Intermediate Hamiltonians for a charge with two screening lengths

In the continuum in three dimensions, H = −½∇² + V(r) in atomic units, with V(r) = −(4e^(−r) + 2e^(−4r))/r. Bound the lowest level E with ℓ = 0, by splitting off a solvable Coulomb Hamiltonian H₀ and projecting the rest on N functions. Errors, in brackets, are relative to the binding energy.

Bounds are rounded outwards (lower ones down, upper ones up), and the Sturmians' κ and Z in the safe direction. Errors come from the printed numbers.

Write H = H₀ + W with W > 0. By Cauchy–Schwarz, W ≥ Σ|i⟩(B⁻¹)ᵢⱼ⟨j| for any N functions, where Bᵢⱼ = ⟨i|1/W|j⟩. Bazley takes H₀'s lowest eigenstates, so the levels are bounded below by those of an N×N matrix, but capped at the first level of H₀ that is left out. Ritz's upper bound uses ⟨i|W|j⟩ in place of B⁻¹. Integrals and eigenvalues are enclosed in interval arithmetic, and errors are measured from the middle of a validated node count's interval. The tables give that matrix's lowest eigenvalue, the cap, and the resulting bounds.

For ℓ = 0, −9.29557581 < E < −9.29557579, and the next level is between −0.2086 and −0.2085. The base potential −6/r leaves W = 2(3 − 2e^(−r) − e^(−4r))/r. H₀'s levels begin −18, −4.5 and −2, and its first two reduced radial functions are r e^(−6r) and (1 − 3r)r e^(−3r). In the first, ⟨1/W⟩ ≈ 0.1166075, whose inverse 8.57578 replaces ⟨W⟩ = 5949/676 ≈ 8.80030. For N = 2, with normalized functions, B ≈ [[0.1166075, −0.01302584], [−0.01302584, 0.2227789]] and B⁻¹ ≈ [[8.63216, 0.504721], [0.504721, 4.51827]].
N | matrix's lowest | cap | lower | Ritz | lower, next level
1 | −9.424 | −4.5 | −9.43 (1.4%) | −9.199 (1.0%) | −4.50 (2060%)
2 | −9.3949 | −2 | −9.395 (1.1%) | −9.251 (0.48%) | −2.00 (859%)
3 | −9.3881 | −9/8 | −9.389 (1.0%) | −9.259 (0.39%) | −1.125 (439%)
4 | −9.3855 | −0.72 | −9.386 (0.97%) | −9.262 (0.36%) | −0.720 (245%)
6 | −9.3835 | −18/49 | −9.384 (0.95%) | −9.264 (0.34%) | −0.368 (76%)

Bound Coulomb states are not complete, but the Sturmians Sₙ, which are r e^(−κr) times Laguerre polynomials orthonormal in the weight 1/r, are. With a base −Z/r, they make H₀ + ½κ² diagonal, with entries κ(n + 1) − Z for n = 0, 1, …. Projecting W on Sₙ/r then proves E ≥ −½κ² if that diagonal plus B⁻¹ is positive, and no omitted entry is negative. Any Z ≥ 6 keeps W positive, and Z is taken about as large as the omitted entries allow. The Ritz column uses its own κ, at which −½κ² is its result. For N = 1, κ = 4.341 and Z = 8.6 give the entries −4.259 and 0.082, and B⁻¹ ≈ 4.259082 lifts the first to 0.000082. For N = 2, κ = 4.3135 and Z = 12.9 give the entries −8.5865, −4.273 and 0.0405. Then B ≈ [[0.1154811, 0.01118118], [0.01118118, 0.1064705]], and the sum [[0.161879, −0.918726], [−0.918726, 5.21575]] has determinant 0.00026.
N | κ | Z | lower | Sturmian Ritz | time
1 | 4.341 | 8.6 | −9.43 (1.4%) | −8.28 (11%) | 60 ms
2 | 4.3135 | 12.9 | −9.3032 (0.082%) | −9.19 (1.1%) | 0.2 s
3 | 4.31196 | 17 | −9.29650 (0.0099%) | −9.282 (0.15%) | 0.3 s
4 | 4.311778 | 21 | −9.29572 (0.0016%) | −9.2937 (0.020%) | 0.3 s
6 | 4.31174622 | 30 | −9.2955778 (0.000022%) | −9.295525 (0.00055%) | 0.6 s
From below, two Sturmians beat the best result with six bound states.